Eight impenetrable particles of unequal masses

Point particles of masses 1, 1, 1, 6, 6, 2, 1 and 6 keep that order in a hard box of length 1. H = −Σ(1/mᵢ)∂ᵢ², and ψ vanishes at every contact, so this is a billiard in an 8-simplex. Bound its ground energy E, in units of π².

Bounds are rounded outwards (lower ones down, upper ones up). Percentages come from the printed bounds.

Equal masses m are free fermions with E = 204/m, and adding mass lowers E, so 34 ≤ E ≤ 204.

Let s₀, …, s₈ be the gaps. Their product φ is positive, and its local energy Hφ/φ, whose minimum is a lower bound (Barta), is 2/(s₀s₁) + 2/(s₁s₂) + 2/(s₂s₃) + 1/(3s₃s₄) + 1/(3s₄s₅) + 1/(s₅s₆) + 2/(s₆s₇) + 1/(3s₇s₈). Apply AM–GM with the weights (8, 5, 7, 3, 3, 5, 7, 4)/42. The resulting monomial is least at s = (8, 13, 12, 10, 6, 8, 12, 11, 4)/84, so π²E ≥ 8×42³/(4⁴·5⁵·6⁶·7¹⁴·8²⁴·10¹⁵·11¹¹·12²⁴·13¹³·18⁶·24⁴)^(1/42), or E ≥ 67.13.

Dropping the kinetic energy of every (k + 1)-th particle turns it into a wall that may stand anywhere. A block between walls costs e/length², and by Hölder the blocks together cost at least (Σ∛e)³. Unequal blocks are triangles and tetrahedra, certified by finite elements. Their e and all cube roots are rounded down.

k | frozen particles | blocks' masses and e | cost
1 | 1, 3, 5, 7 | (1) 1; (6) 1/6; (2) 1/2; (6) 1/6 | (1 + 0.550 + 0.793 + 0.550)³ ≥ 24.21
1 | 2, 4, 6, 8 | (1) 1; (1) 1; (6) 1/6; (1) 1 | (1 + 1 + 0.550 + 1)³ ≥ 44.73
2 | 1, 4, 7 | (1, 1) 5; (6, 2) 1.555; (6) 1/6 | (1.709 + 1.158 + 0.550)³ ≥ 39.89
2 | 2, 5, 8 | (1) 1; (1, 6) 2.475; (2, 1) 3.643 | (1 + 1.352 + 1.538)³ ≥ 58.86
2 | 3, 6 | (1, 1) 5; (6, 6) 5/6; (1, 6) 2.475 | (1.709 + 0.941 + 1.352)³ ≥ 64.09
3 | 1, 5 | (1, 1, 6) 8.718; (2, 1, 6) 6.729 | (2.058 + 1.887)³ ≥ 61.39
3 | 2, 6 | (1) 1; (1, 6, 6) 5.220; (1, 6) 2.475 | (1 + 1.734 + 1.352)³ ≥ 68.21
3 | 3, 7 | (1, 1) 5; (6, 6, 2) 3.665; (6) 1/6 | (1.709 + 1.541 + 0.550)³ ≥ 54.87
3 | 4, 8 | (1, 1, 1) 14; (6, 2, 1) 6.832 | (2.410 + 1.897)³ ≥ 79.89

Each particle moves in k of its k + 1 rows, so E ≥ 24.21 + 44.73 ≥ 68.94, E ≥ (39.89 + 58.86 + 64.09)/2 ≥ 81.42 and E ≥ (61.39 + 68.21 + 54.87 + 79.89)/3 ≥ 88.12. From above, try Πsᵃ, with a power a for each gap.

gap | adjacent Σ1/m | a | Σ(1/m)/(2a − 1) | mean s
s₀ | 1 | 3/2 | 1/2 | 4/35 = 0.114
s₁ | 1 + 1 = 2 | 7/4 | 4/5 | 4.5/35 = 0.129
s₂ | 1 + 1 = 2 | 7/4 | 4/5 | 4.5/35 = 0.129
s₃ | 1 + 1/6 = 7/6 | 3/2 | 7/12 | 4/35 = 0.114
s₄ | 1/6 + 1/6 = 1/3 | 1 | 1/3 | 3/35 = 0.086
s₅ | 1/6 + 1/2 = 2/3 | 5/4 | 4/9 | 3.5/35 = 0.100
s₆ | 1/2 + 1 = 3/2 | 7/4 | 3/5 | 4.5/35 = 0.129
s₇ | 1 + 1/6 = 7/6 | 3/2 | 7/12 | 4/35 = 0.114
s₈ | 1/6 | 1 | 1/6 | 3/35 = 0.086

With Σ(2a + 1) = 35 and the fourth column's sum, Dirichlet's integral gives π²E ≤ 34×33×(433/90)/4. A polynomial factor improves on it:

degree | terms | E ≤ | excess over 88.12 | time
0 | 1 | 136.8 | 55% | 6 ms
1 | 9 | 132.5 | 50% | 7 ms
2 | 45 | 123.4 | 40% | 10 ms
3 | 165 | 119.9 | 36% | 50 ms

So 88.12 ≤ E ≤ 119.9, where the lower bound is that of k = 3. The last trial state has the mean gaps (0.113, 0.141, 0.142, 0.119, 0.080, 0.097, 0.127, 0.115, 0.066).